Pairing of 17 active protons in the orbits above ²⁰⁸Pb: quasi-spin bounds

Above a frozen core, the model keeps three levels (h9/2, f7/2, i13/2) at ε = 0, 0.9, 1.6 MeV, with room for 5, 4, 7 time-reversed pairs. Of the 17 protons, one in h9/2 stays unpaired (seniority 1), and its fixed energy 0 is left out. With p_j pairs in level j, and S₊ = Σ S_j₊ creating a pair in any state,
H = 1.8 p₂ + 3.2 p₃ − G S₊S₋, G = 0.3 MeV.
Bound the lowest energy E in this sector.

Bounds are rounded outwards (lower ones down, upper ones up), and the terms that go into them to the safe side. Gaps come from the printed numbers, unless stated otherwise.

Blocking leaves Ω = 4, 4, 7 places for 8 pairs. The levels are quasi-spins 2, 2, 7/2, with S_j₊S_j₋ = p_j(Ω_j − p_j + 1). The Fermi sea p = (4, 4, 0) gives E ≤ 7.2 − 0.3·(4·1 + 4·1) = 4.8. The total quasi-spin is ≤ 15/2, so its Casimir gives S₊S₋ ≤ 8·8 = 64 and E ≥ 7.2 − 0.3·64 = −12. The state φ that attains 64 fills each level to 8/15, and has energy (8/15)·29.6 − 19.2 ≤ −3.41.

Pair vibrations (RPA). Close the lowest two levels, with eight pairs and energy 7.2. Let b = S_j₋/√Ω_j above and S_j₊/√Ω_j below. Then b†b is at most the number of excitations and [b, b†] ≤ 1, so Bogoliubov's sum of squares for true bosons, if stable, still bounds H from below. Give the bosons the coupling 0.058, and bound the other 0.242 of G by the Casimir. The modes solve
4/z + 4/(z − 1.8) + 7/(3.2 − z) = 1/0.058.
At z = 2.344 the left side is at most 1.707 + 7.353 + 8.178 < 1/0.058, so this chemical potential is stable, and the roots below that are ≤ 0.23 and 2.344. Their shifts from the closed levels give the zero-point energy, so E ≥ 7.2 − (0.23 − 0) − (2.344 − 1.8) − 0.242·64 ≥ −9.07.

Schur complement. The state φ draws 8 of 15 places without replacement, so its energy variance is (8·7/14)·[84.64/15 − (29.6/15)²] ≤ 6.995. Orthogonal to φ the quasi-spin is ≤ 13/2, so S₊S₋ ≤ 7·7 and H ≥ 7.2 − 0.3·49 = −7.5. With φ's energy rounded down, the lower root of (−3.414 − E)(−7.5 − E) = 6.995 gives E ≥ −8.80.

Barta. No off-diagonal element of H is positive, so E is at least the least local energy Hψ/ψ of any ψ > 0. With the amplitude Π x_j^p_j on each placement of the 8 pairs, Hψ/ψ = Σ 2ε_j p_j − G[8 + (Σ p_j/x_j)(Σ (Ω_j − p_j) x_j)]. For x = 1, 0.758, 0.533, the five lowest of the 24 fillings p and the highest are
(4, 4, 0): 7.2 − 0.3·(8 + 9.278·3.731) ≥ −5.59
(4, 0, 4): 12.8 − 0.3·(8 + 11.505·4.631) ≥ −5.59
(1, 0, 7): 22.4 − 0.3·(8 + 14.134·6.032) ≥ −5.58
(4, 3, 1): 8.6 − 0.3·(8 + 9.834·3.956) ≥ −5.48
(4, 1, 3): 11.4 − 0.3·(8 + 10.948·4.406) ≥ −5.48
(0, 4, 4): 20 − 0.3·(8 + 12.782·5.599) ≥ −3.87
So E ≥ −5.59.

Two-level pieces. Write H as a sum of two pieces, each with one step of the spectrum and a share of G, so that E is at least the sum of their minima. With q pairs above level k, a piece is tridiagonal in q, for two quasi-spins that Perron–Frobenius makes maximal.
k | piece | quasi-spins | q | lowest ≥
1 | 1.8 q − 0.15 S₊S₋ | 2, 11/2 | 4 to 8 | −0.083
2 | 1.4 q − 0.15 S₊S₋ | 4, 7/2 | 0 to 7 | −5.245
Piece 1 has diagonal (1.8, 2.85, 4.5, 6.75, 9.6) and off-diagonal −0.15·(√140, √216, √210, √128). Shifted by 0.083, its pivots are 1.88, 1.26, 0.726, 0.327, 0.88 > 0.
Piece 2 has diagonal (−1.2, −1.75, −1.7, −1.05, 0.2, 2.05, 4.5, 7.55) and off-diagonal −0.15·(√56, √168, √270, √320, √300, √216, √98). Shifted by 5.245, its pivots are 4.05, 3.18, 2.36, 1.62, 0.996, 0.516, 0.333, 6.2 > 0.
Summing both, E ≥ −5.328.

The projected BCS state (S₁₊ + 0.68 S₂₊ + 0.49 S₃₊)⁸|blocked⟩/8! has a squared norm of about 11.9, the t⁸ coefficient of (1 + t)⁴ (1 + 0.4624 t)⁴ (1 + 0.2401 t)⁷. It has ⟨p⟩ ≈ 2.99, 2.26, 2.74 and, from unrounded values, Σ 2ε_j⟨p_j⟩ ≤ 12.84912 and ⟨S₊S₋⟩ ≥ 59.23103, so E ≤ 12.84912 − 0.3·59.23103 ≤ −4.9201. Barta's least and greatest local energies Hψ/ψ for a converged ψ > 0 (24 components, 9 ms) give −4.9220 ≤ E ≤ −4.9219, with ⟨p⟩ ≈ 3.00, 2.26, 2.74. That upper bound is a gain of 9.7219 MeV on the sea, of which this projected state misses 0.019%.

The column G = 0.3 gives the gap from each lower bound above to −4.9219, as a share of that gain. The other two use their own gains, and retuned, unrounded bounds.
method | G = 0.075 | G = 0.3 | G = 1.2 | time
Casimir | 1043% | 73% | 14% | <1 ms
bosons | 243% | 43% | 8.9% | 30 ms
Schur | 966% | 40% | 0.52% | <1 ms
Barta | 167% | 6.9% | 0.35% | 10 ms
two-level pieces | 99.97% | 4.2% | 0.18% | 6 ms